Conditions for an energy difference from 2-RDM bounds: 6 electrons in 6 orbitals of [3]dendralene with its C3–C4 bond stretched to 3.30 Å

[3]dendralene (C₆H₈, SMILES C=CC(=C)C=C, with its heavy atoms numbered from the left), with its C3–C4 bond stretched from 1.34 to 3.30 Å. Bond lengths in Å: C5–C6 1.33. We keep 6 electrons in 6 atom-centred combinations of RHF/6-31G orbitals, and freeze the other 38. They are 1 = p(C5), 2 = p(C6), 3 = sp(C3), 4 = p(C4), 5 = p(C3), 6 = pz(C4).

H = Σ h_pq E_pq + ½ Σ (pq|rs)(E_pq E_rs − δ_qr E_ps), where E_pq = a_p†a_q + b_p†b_q, and a and b annihilate up and down electrons. Our bounds are for this finite model, defined by these rounded integrals, with h_pq = h_qp, (pq|rs) = (qp|rs) = (rs|pq) and all others zero. All energies are in millihartree.
h11 = −1489, h22 = −1229, h33 = −1850, h44 = −1412, h55 = −1625, h66 = −1523, h12 = −138, h13 = 44, h14 = 1, h15 = −94, h16 = 1, h23 = −7, h25 = −2, h26 = 1, h35 = 3, h36 = 29, h45 = −2, h56 = 2
(11|11) = 623, (11|22) = 330, (11|33) = 278, (11|44) = 123, (11|55) = 307, (11|66) = 134, (22|22) = 603, (22|33) = 181, (22|44) = 96, (22|55) = 200, (22|66) = 102, (33|33) = 639, (33|44) = 183, (33|55) = 530, (33|66) = 212, (44|44) = 544, (44|55) = 153, (44|66) = 520, (55|55) = 599, (55|66) = 172, (66|66) = 638
(12|12) = 6, (13|13) = 1, (15|15) = 3, (35|35) = 61, (36|36) = 2, (46|46) = 33
(11|12) = −13, (11|13) = 1, (11|15) = −9, (11|16) = −1, (11|23) = −3, (11|25) = 2, (11|35) = −2, (11|36) = 1, (11|45) = −1, (22|12) = −13, (22|13) = 2, (22|15) = −3, (22|23) = −5, (22|25) = 2, (22|26) = 1, (22|35) = −3, (22|36) = 1, (33|12) = −4, (33|13) = 1, (33|15) = −11, (33|23) = −2, (33|26) = −1, (33|35) = −2, (33|36) = 2, (33|45) = −2, (44|12) = −1, (44|15) = −1, (44|23) = 1, (44|26) = 2, (44|36) = 10, (44|45) = −1, (44|56) = −1, (55|12) = −4, (55|15) = −10, (55|23) = −2, (55|26) = −1, (55|35) = −2, (55|36) = 5, (55|45) = −3, (66|12) = −1, (66|15) = −1, (66|23) = 1, (66|26) = 2, (66|36) = 12, (66|45) = −1, (66|56) = −1
(12|15) = 1, (13|15) = −1, (13|35) = −4, (15|35) = −1, (25|35) = 1, (34|46) = 1, (35|46) = −2

Let Δ be the energy of the lowest triplet with 6 electrons less that of the lowest singlet with 6, which is a spin gap within these orbitals. The difference of two lower bounds only estimates Δ. A rigorous window takes each lower bound against the other state's upper bound, so its width is the sum of the two gaps. Which conditions narrow it? The variational 2-RDM (two-electron reduced density matrix) lower bound, or bootstrap, is a semidefinite program. Its unknowns are the one- and two-body moments (expectation values), and it minimizes ⟨H⟩ under conditions that the true state meets. The moments that it finds, the minimizer, need not be those of any state. They can be taken real, and averaged over spin rotations. For an open shell, averaging over rotations makes the program smaller but the bound weaker. We start with the sum rules ⟨N⟩ = 6, ⟨E_pq N⟩ = 6⟨E_pq⟩ and ⟨S²⟩ = 0 for the singlet, or ⟨N⟩ = 6, ⟨E_pq N⟩ = 6⟨E_pq⟩ and ⟨S²⟩ = 2 for the triplet, and with ⟨O†O⟩ ≥ 0 for every O that removes two electrons (the P condition), adds two (Q) or moves one (G). At each step we try further conditions, going on to larger ones, up to a limit, if none gains much. We shortlist them by their results, and from that list keep for both states the cheapest that narrows the window at least two thirds as much as the best. Where a cost differs between the states we give the larger.

For orbital 1, say, α1 = a1†a1, β1 = b1†b1, α1′ = 1 − α1, n1 = E11, m1 = 2 − n1, q1 = n1 − 1, S1 is its spin, and s1 and d1 project on single and double occupation. Numbers are computed in floating point unless they are called proved. Proved bounds are rounded outwards. Unproved energies and gains can be off by 1 in their last digit, as we round them so that they add up. Working uses the printed numbers, an expectation value given without working uses the unrounded moments, and a 0 may be a small number rounded.

The upper bounds come from trial states. Their main configurations are given as the number of electrons in each orbital, with their weights rounded down.
With 6 electrons, the lowest singlet eigenvector is at −5970.438, with 111111 59.8%, 021111 11.8%, 201111 11.3%, 211101 3.8%, 011121 3.2%, 112110 1.5%.
With 6 electrons, the lowest triplet eigenvector is at −6006.803, with 112101 57.4%, 202101 14.3%, 022101 10.8%, 012111 5.9%, 102111 3.2%, 111111 1.9%.
They put Δ at −36.365.

Step 1. P, Q and G leave gaps of 10.964 and 4.726. So the difference of the two lower bounds has an error of +6.238, and the window on Δ has width 15.690.

We look at the singlet. We show a few of the moments, rounded, in units of 10⁻⁴. We mostly pick ones that differ a lot from the trial state's, or that a test below depends on.
moment | meaning | trial state | minimizer
q3 | excess electrons in sp(C3) | 318 | 1412
s3 | sp(C3) singly occupied | 9262 | 8390
q3q6 | excess electrons in sp(C3) times excess electrons in pz(C4) | −458 | −1225
S3·S4 | spin correlation of sp(C3) and p(C4) | −4160 | −2808
S3·S6 | spin correlation of sp(C3) and pz(C4) | −5007 | −5676
E51 | an electron from p(C5) to p(C3) | 3928 | 4038
E63 | an electron from sp(C3) to pz(C4) | −3438 | −4297
Against the trial state, the minimizer changes the terms of H that move no electrons by −2.05. Among the others, it saves most on moving an electron from sp(C3) to pz(C4) (−8.21), then an electron from p(C5) to p(C3) (−2.63).

To find the numbered tests, we scan thousands of simple inequalities at the minimizer, and pick a few that it breaks, favouring short ones with a large estimated gain. For contrast, we sometimes add one that it meets.

(1) X = q3 + q6, the electrons in sp(C3) and pz(C4) less 2, takes integer values, so X² ≥ X.
⟨X⟩ = ⟨q3 + q6⟩ = 1412 + (−557) = 855
⟨X²⟩ = ⟨2 − s3 − s6 + 2 q3q6⟩ = 20000 − 8390 − 8791 + 2(−1225) = 369
⟨½X(X − 1)⟩ = ½(369) − ½(855) = −243, which is impossible. The trial state gives 92.

(2) W = 8 S3·S6 + 5 S3·S4 vanishes unless sp(C3) has an unpaired electron. If only orbital 6 has one too, W ≥ −6, and if only 4 has, W ≥ −15/4. If both have, W is 13/4 in the quartet and −27/4 or ¼ in the doublets. So W ≥ −(27/4) s3.
⟨(27/4) s3 + 8 S3·S6 + 5 S3·S4⟩ = (27/4)(8390) + 8(−5676) + 5(−2808) = −2815.5, which is impossible. The trial state gives 1659.

We look at the triplet.
moment | meaning | trial state | minimizer
q1n5 | excess electrons in p(C5) times electrons in p(C3) | −648 | −798
S1·S5 | spin correlation of p(C5) and p(C3) | −366 | −591
S2·S4 | spin correlation of p(C6) and p(C4) | 18 | 342
S3·S6 | spin correlation of sp(C3) and pz(C4) | −14 | −712
E51 | an electron from p(C5) to p(C3) | 3292 | 3522
Against the trial state, the minimizer changes the terms of H that move no electrons by +3.33. Among the others, it saves most on moving an electron from p(C5) to p(C3) (−5.25), then an electron from sp(C3) to pz(C4) (−4.95), then a pair from sp(C3) to p(C3) (−1.64).

(3) An odd number of electrons in p(C5), p(C6) and p(C3) leaves a net spin. With Y = q1 + q2 + n5 − 1 and T = S1 + S2 + S5, Y + 2Tz is odd, so its square is at least 1, and averaging over rotations gives 3Y² + 4T² ≥ 3.
⟨Y²⟩ = ⟨3 − 2 q1 − 2 q2 − n5 − s1 − s2 + 2 d5 + 2 q1q2 + 2 q1n5 + 2 q2n5⟩ = 30000 − 2(−103) − 2(−640) − 2260 − 6660 − 7043 + 2(266) + 2(−2508) + 2(−798) + 2(−387) = 8669
⟨T²⟩ = ⟨¾ s1 + ¾ s2 + ¾ s5 + 2 S1·S2 + 2 S1·S5 + 2 S2·S5⟩ = ¾(6660) + ¾(7043) + ¾(1728) + 2(−4358) + 2(−591) + 2(−540) ≈ 595
⟨3Y² + 4T² − 3⟩ = 3(8669) + 4(595) − 30000 = −1613, which is impossible. The trial state gives 13.2.

(4) The spin of sp(C3) can't pair fully with p(C6) and pz(C4) at once. They have spin j ≤ 1, and its product with a spin ½ is at least −(j + 1)/2. So S3·(S2 + S6) ≥ −s3.
⟨s3 + S2·S3 + S3·S6⟩ = 1117 + (−336) + (−712) = 69, so it holds. The trial state gives 338.

Erdahl's T1 condition is ⟨O†O + OO†⟩ ≥ 0 for any sum O of products of three annihilators. The three-body terms cancel. T2 is like T1, but for products of a creator followed by two annihilators. Braces limit O to some orbitals. Three sets in braces give the orbitals for each of O's three factors. We can ask that a few orbitals have a positive reduced density matrix, with only the electron numbers and spins that the other orbitals can complete. Its higher moments are new unknowns, shared with any other condition on those orbitals.
A condition's cost is its number of Lagrange multipliers: one for an equation or inequality, and r(r + 1)/2 for each spin block with r rows, which makes 2034 for P, Q and G. Its gain is the rise in the bound when we add it and solve again.
To search for good orbitals for a type of condition, we estimate the gains of many choices for one state, solve with up to three of the most promising, and list the best for that state. Other candidates may just take the orbitals of a numbered test. In all we solve with 14 conditions, and list 9.
condition | cost | singlet's gain | triplet's gain | error | width
(1) for every choice of orbitals | 15 | 0.286 | 0.000 | +5.952 | 15.404
(3) for every choice of orbitals | 20 | 0.011 | 0.708 | +6.935 | 14.971
T1 on {4,6}{4,6}{2,3,4} | 58 | 2.608 | 0.023 | +3.653 | 13.059
density matrix of {1,2,5} | 105 | 2.088 | 1.945 | +6.095 | 11.657
(2) for every choice of orbitals | 120 | 0.658 | 0.000 | +5.580 | 15.032
T2 on {3,6}†{4,6}{3,4,6} | 157 | 2.281 | 0.012 | +3.969 | 13.397
density matrices of {1,2,5} and {3,4,6} | 210 | 5.450 | 2.342 | +3.130 | 7.898
density matrices of {1,3,6} and {2,3,6} | 210 | 0.544 | 0.781 | +6.475 | 14.365
T1 on {1,2,3,5} | 220 | 4.091 | 2.569 | +4.716 | 9.030
We keep the density matrices of {1,2,5} and {3,4,6}, and the gaps become 5.514 and 2.384.

Step 2. The singlet has the larger gap.
moment | meaning | trial state | minimizer
s4 | p(C4) singly occupied | 9878 | 9577
S2·S6 | spin correlation of p(C6) and pz(C4) | −1452 | −1154
S3·S4 | spin correlation of sp(C3) and p(C4) | −4160 | −3647
E51 | an electron from p(C5) to p(C3) | 3928 | 4047
E63 | an electron from sp(C3) to pz(C4) | −3438 | −3821

The negative eigenvalues of the whole T1 matrix, over spin orbitals, add up to −7639 in those units, with most weight on products of the orbitals 346 (7%), 123 (6%), 125 (6%) and 356 (5%). Those of T2 add up to −33491, led by 6†35 (3%), 6†34 (3%), 4†36 (3%) and 5†36 (2%).

We solve with 11 conditions, and list 4.
condition | cost | singlet's gain | triplet's gain | error | width
density matrix of {3,5,6} | 105 | 0.269 | 0.234 | +3.095 | 7.395
T2 on {2,3,5,6}†{6}{2,3} | 172 | 0.001 | 0.236 | +3.365 | 7.661
T2 on {1,2,4,5,6}†{3,6}{3,6} | 225 | 0.124 | 0.033 | +3.039 | 7.741
T1 on {2,5}{3,5}{1,3,5,6} | 238 | 1.563 | 0.708 | +2.275 | 5.627
We keep T1 on {2,5}{3,5}{1,3,5,6}, and the gaps become 3.951 and 1.676.

Step 3. The singlet has the larger gap.
moment | meaning | trial state | minimizer
S3·S4 | spin correlation of sp(C3) and p(C4) | −4160 | −3644
S5·S6 | spin correlation of p(C3) and pz(C4) | −3690 | −3411
E63 | an electron from sp(C3) to pz(C4) | −3438 | −3762
E54q6 | an electron from p(C4) to p(C3), times excess electrons in pz(C4) | −162 | −546
E63E54 | electrons from sp(C3) to pz(C4) and from p(C4) to p(C3) | −1782 | −3899

T2′ extends T2 by letting each of its two squares add its own single annihilators, on any of the same orbitals, to O.
(5) This tests the amplitude for moving two electrons from sp(C3) and p(C4) to p(C3) and pz(C4) with the T2′ operators u = E54a4, v = q6a4 and w = E34a6, writing (u,v) for ⟨u†v + vu†⟩.
(u,u) = ⟨½ − ½ s4 − ½ q4q5⟩ = 5000 − ½(9770) − ½(−134) = 182
(v,v) = ⟨1 − s6⟩ = 10000 − 9363 = 637
(w,w) = ⟨½ − ½ q3q4 − ½ q3q6 + ½ q4q6 − 2 S3·S4⟩ = 5000 − ½(107) − ½(−554) + ½(−183) − 2(−3644) = 12420
(u,v) = ⟨½ E54q6⟩ = ½(−546) = −273
(u,w) = ⟨−½ E53E64 − ½ E63E54⟩ = −½(313) − ½(−3899) = 1793
(v,w) = ⟨−½ E63n6 − ½ E43E64⟩ = −½(−1565) − ½(2131) = −283
For O = 8u + 2v − w, (O,O) = 64(182) + 4(637) + 12420 + 32(−273) − 16(1793) − 4(−283) = −9676, which is impossible. The trial state gives 7318. Mixing in 9676/16994 ≈ 57% of the trial state would repair it, so alone it can close at most that much of the gap.

We solve with 28 conditions, and list 11. From a long list like this one we also drop some at random, but never the best of all for that state.
condition | cost | singlet's gain | triplet's gain | error | width
(5) alone | 1 | 0.036 | 0.000 | +2.239 | 5.591
(5) with any coefficients | 6 | 0.039 | 0.000 | +2.236 | 5.588
T2 on {1,2} | 39 | 0.000 | 0.000 | +2.275 | 5.627
T1 on {3,4}{3,5}{3,6} | 76 | 0.063 | 0.000 | +2.212 | 5.564
density matrix of {4,5,6} | 105 | 0.145 | 0.064 | +2.194 | 5.418
density matrix of {2,3,6} | 105 | 0.035 | 0.100 | +2.340 | 5.492
T1 on {3,4,5,6} | 220 | 0.560 | 0.096 | +1.811 | 4.971
density matrices of {2,4,5}, {3,4,5} and {4,5,6} | 315 | 0.234 | 0.081 | +2.122 | 5.312
T1 on {1,2,3,5,6} | 875 | 1.245 | 0.916 | +1.946 | 3.466
T2 on {3,4,5,6}†{4,5}{3,4,6} | 1200 | 0.461 | 0.065 | +1.879 | 5.101
T2′ on {3,4,5,6}†{4,5}{3,4,6} | 1588 | 0.486 | 0.074 | +1.863 | 5.067
We keep T1 on {1,2,3,5,6}, and the gaps become 2.706 and 0.760.

Step 4. The singlet has the larger gap.
moment | meaning | trial state | minimizer
S2·S4 | spin correlation of p(C6) and p(C4) | −1869 | −2133
S3·S4 | spin correlation of sp(C3) and p(C4) | −4160 | −3853
E54 | an electron from p(C4) to p(C3) | 908 | 1623
E63 | an electron from sp(C3) to pz(C4) | −3438 | −3663
E63E54 | electrons from sp(C3) to pz(C4) and from p(C4) to p(C3) | −1782 | −3874

(6) This tests the amplitude for moving two electrons from sp(C3) and p(C4) to p(C3) and pz(C4) with the T2′ operators u = E54a4, v = E34a6 and w = β4′a4.
(u,u) = ⟨½ − ½ s4 − ½ q4q5⟩ = 153
(v,v) = ⟨½ − ½ q3q4 − ½ q3q6 + ½ q4q6 − 2 S3·S4⟩ = 12845
(w,w) = ⟨α4β4′ + α4′β4′⟩ = ⟨½ − ½ q4⟩ = 4936
(u,v) = ⟨−½ E53E64 − ½ E63E54⟩ = 1791
(u,w) = ⟨½ E54 − ½ E54m4⟩ = 635
(v,w) = ⟨½ E63q4 + ½ E43E64⟩ = 996
For O = 9u − v − w, (O,O) = 81(153) + 12845 + 4936 − 18(1791) − 18(635) + 2(996) = −11502, which is impossible. The trial state gives 8166.

(7) This tests the amplitude for moving two electrons from sp(C3) and p(C4) to p(C3) and pz(C4) with the T2 operators u = b6†a4b4, v = b3†b4a5 and w = a5†a3a4.
(u,u) = ⟨α4β4β6′ + α4′β4′β6⟩ = ⟨½ − ½ s4 − ½ q4q6⟩ = 174
(v,v) = ⟨β3′β4α5 + β3β4′α5′⟩ = ⟨¼ − ¼ q3q4 − ¼ q3q5 + ¼ q4q5 − ⅓ S3·S4 + ⅓ S3·S5 − ⅓ S4·S5⟩ = 5978
(w,w) = ⟨α3α4α5′ + α3′α4′α5⟩ = ⟨¼ + ¼ q3q4 − ¼ q3q5 − ¼ q4q5 + ⅓ S3·S4 − ⅓ S3·S5 − ⅓ S4·S5⟩ = 2195
(u,v) = ⟨a5†b6†b3a4⟩ = ⟨⅙ E53E64 + ⅓ E63E54⟩ = −1243
(u,w) = ⟨−a3†b6†b4a5⟩ = ⟨−⅙ E34E65 − ⅓ E64E35⟩ = 510
(v,w) = 0
For O = 6u + v − w, (O,O) = 36(174) + 5978 + 2195 + 12(−1243) − 12(510) − 2(0) = −6599, which is impossible. The trial state gives 3662.

We solve with 12 conditions, and list 7.
condition | cost | singlet's gain | triplet's gain | error | width
(7) with any coefficients | 6 | 0.041 | 0.000 | +1.905 | 3.425
(6) with any coefficients | 6 | 0.047 | 0.002 | +1.901 | 3.417
T2 on {3,5,6}†{3,4}{4,5} | 276 | 0.154 | 0.018 | +1.810 | 3.294
density matrices of {2,4,5}, {3,4,5} and {4,5,6} | 315 | 0.322 | 0.091 | +1.715 | 3.053
T2 on {4,5,6} | 423 | 0.010 | 0.002 | +1.938 | 3.454
density matrix of {3,4,5,6} | 860 | 1.474 | 0.306 | +0.778 | 1.686
T1 on {3,4,6}{1,2,4,5}{1,3,4,6} | 1312 | 0.868 | 0.146 | +1.224 | 2.452
We keep the density matrix of {3,4,5,6}, and the gaps become 1.232 and 0.454.

For comparison, P, Q and G would leave 1.469 and 0.455 with all of T1 at a cost of 2695, or 0.495 and 0.126 with all of T2′ at a cost of 30201.

For the member of the multiplet with Sz = S, which S₊ annihilates, instead of the average over rotations, P, Q and G alone would cost 5772 and leave an energy gap of 2.112 for the triplet.

For the conditions that we kept, the Lagrange multipliers write H as a constant plus terms with nonnegative expectation values (a sum-of-squares certificate, too long to print). Rounding them and the trial states, checking in exact arithmetic and rounding the result outwards proves −5971.670 ≤ E(singlet) ≤ −5970.437 and −6007.258 ≤ E(triplet) ≤ −6006.802.
So −36.821 ≤ Δ ≤ −35.132.